Diffusion coefficient of an exclusion process with longer or concerted jumps

Each site of an infinite chain is empty (0) or holds a particle (1). Strings of adjacent sites change at these rates:
0100 ⇌ 0010: 1 both ways
0101 ⇌ 0011: 4 both ways
1100 ⇌ 1010: 4 both ways
1010 ⇌ 0101: 1/2 both ways
1100 ⇌ 0011: 2 both ways
In equilibrium the sites are independent, and 0, 1 have probabilities 3/4, 1/4. Particles are conserved, so there is no gap: if nothing else is conserved, hydrodynamics predicts that a wave of small wave number k relaxes at the rate Dk². Bound the Green–Kubo coefficient D.

Bounds are rounded outwards (lower ones down, upper ones up). Percentages come from the printed bounds, and the one after “at least” is rounded down.

The density is 1/4, and the particle number's variance per site is χ = 3/16. By the Varadhan–Spohn formula, Dχ is the infimum of ΣPc(d + δG)². The sum is over the forward moves, of probability P, rate c and particle displacement d, and δG is the change in any weighted count G of local patterns. G = 0 gives Dχ ≤ (27/256) + (9/256)(4) + (9/256)(4) + (9/256)(1/2)(4) + (9/256)(2)(16) = 405/256, so D ≤ 135/16.

Upper bounds. Let N count a pattern, with * for any site. Scaling one count optimally removes b²/A, where b = ΣPc·d·δG and A = ΣPc·δG². For G = N(1*11) − N(11*1), the flux Pc, in units of 1/131072, splits by (d, δG) as (1, −1): 15120, (1, 0): 32598, (1, 1): 2916, (1, 2): 54, (2, 0): 1521, (2, 1): 702, (2, 2): 81, (4, −2): 324, (4, −1): 2808, (4, 0): 6084. The distinct gains from a pattern of up to 4 sites that contains no 0, alone or less its mirror image:
G | b | A | D ≤
N(1*11) | −189/2048 | 0.1071 | 8.014
N(1*11) − N(11*1) | −189/1024 | 0.1784 | 7.420

Lower bounds. Take other reversible rates a, of either sign, on the same moves, such that forward minus backward rates in a window equal h(window less its last site) − h(window less its first). Then ΣPa·δG = 0 for every G, and Cauchy–Schwarz gives Dχ ≥ (ΣPad)²/Σ(Pa²/c).
With each rule padded to 4 sites, take a = 5 for 0100→0010, −4 for 0101→0011, −4 for 1100→1010, 6 for 1010→0101, 19 for 1100→0011. Then h = 5[*1*] + 10[*11] + 15[1*1] + 10[11*] − 25[111], where brackets test a pattern. So Dχ ≥ (855/256)²/(6039/512), and D ≥ 5.043.
With each rule padded to 6 sites, take a = 1 for 001000→000100, 2 for 001001→000101, 2 for 101000→100100, 3 for 101001→100101, −2 for 001011→000111, −1 for 101010→100110, −3 for 101011→100111, −1 for 011001→010101, −2 for 111000→110100, −3 for 111001→110101, 1 for 010100→001010, 2 for 010101→001011, 2 for 110100→101010, 3 for 110101→101011, 6 for 011000→000110, 8 for 011001→000111, 8 for 111000→100110, 10 for 111001→100111, and otherwise 0. Then h = [**1**] + [**1*1] + 5[**11*] − [**111] − [*1**1] + 3[*1*1*] + 4[*1*11] + 5[*11**] − 8[*111*] − 3[*1111] − [1**1*] + [1*1**] − 3[1*1*1] + 3[1*111] + 4[11*1*] − 3[11*11] − [111**] + 3[111*1] − 3[1111*]. So Dχ ≥ (153/128)²/(2817/2048), and D ≥ 5.539.

Optimizing over all patterns, or all such rates, within a window:
sites | independent choices of a | D ≥ | D ≤ | seconds
2 | – | – | 8.438 | <0.01
3 | – | – | 8.438 | <0.01
4 | 3 | 5.045 | 7.420 | 0.01
5 | – | – | 7.414 | 0.02
6 | 8 | 5.586 | 7.346 | 0.07
7 | – | – | 7.329 | 0.3
8 | 26 | 7.155 | 7.320 | 2
10 | 98 | 7.202 | – | 2

So 7.202 ≤ D ≤ 7.320, a width of 1.6% of the upper bound. The uncorrelated estimate G = 0 is too high by at least 15%. With the same rates at other densities (a on 8 sites, G on 7):
density | bound from G = 0 | D ≥ | D ≤
1/28 | 2.377 | 2.330 | 2.335
1/10 | 4.590 | 4.285 | 4.319
1/2 | 10.75 | 8.521 | 8.863
3/4 | 7.938 | 6.691 | 6.871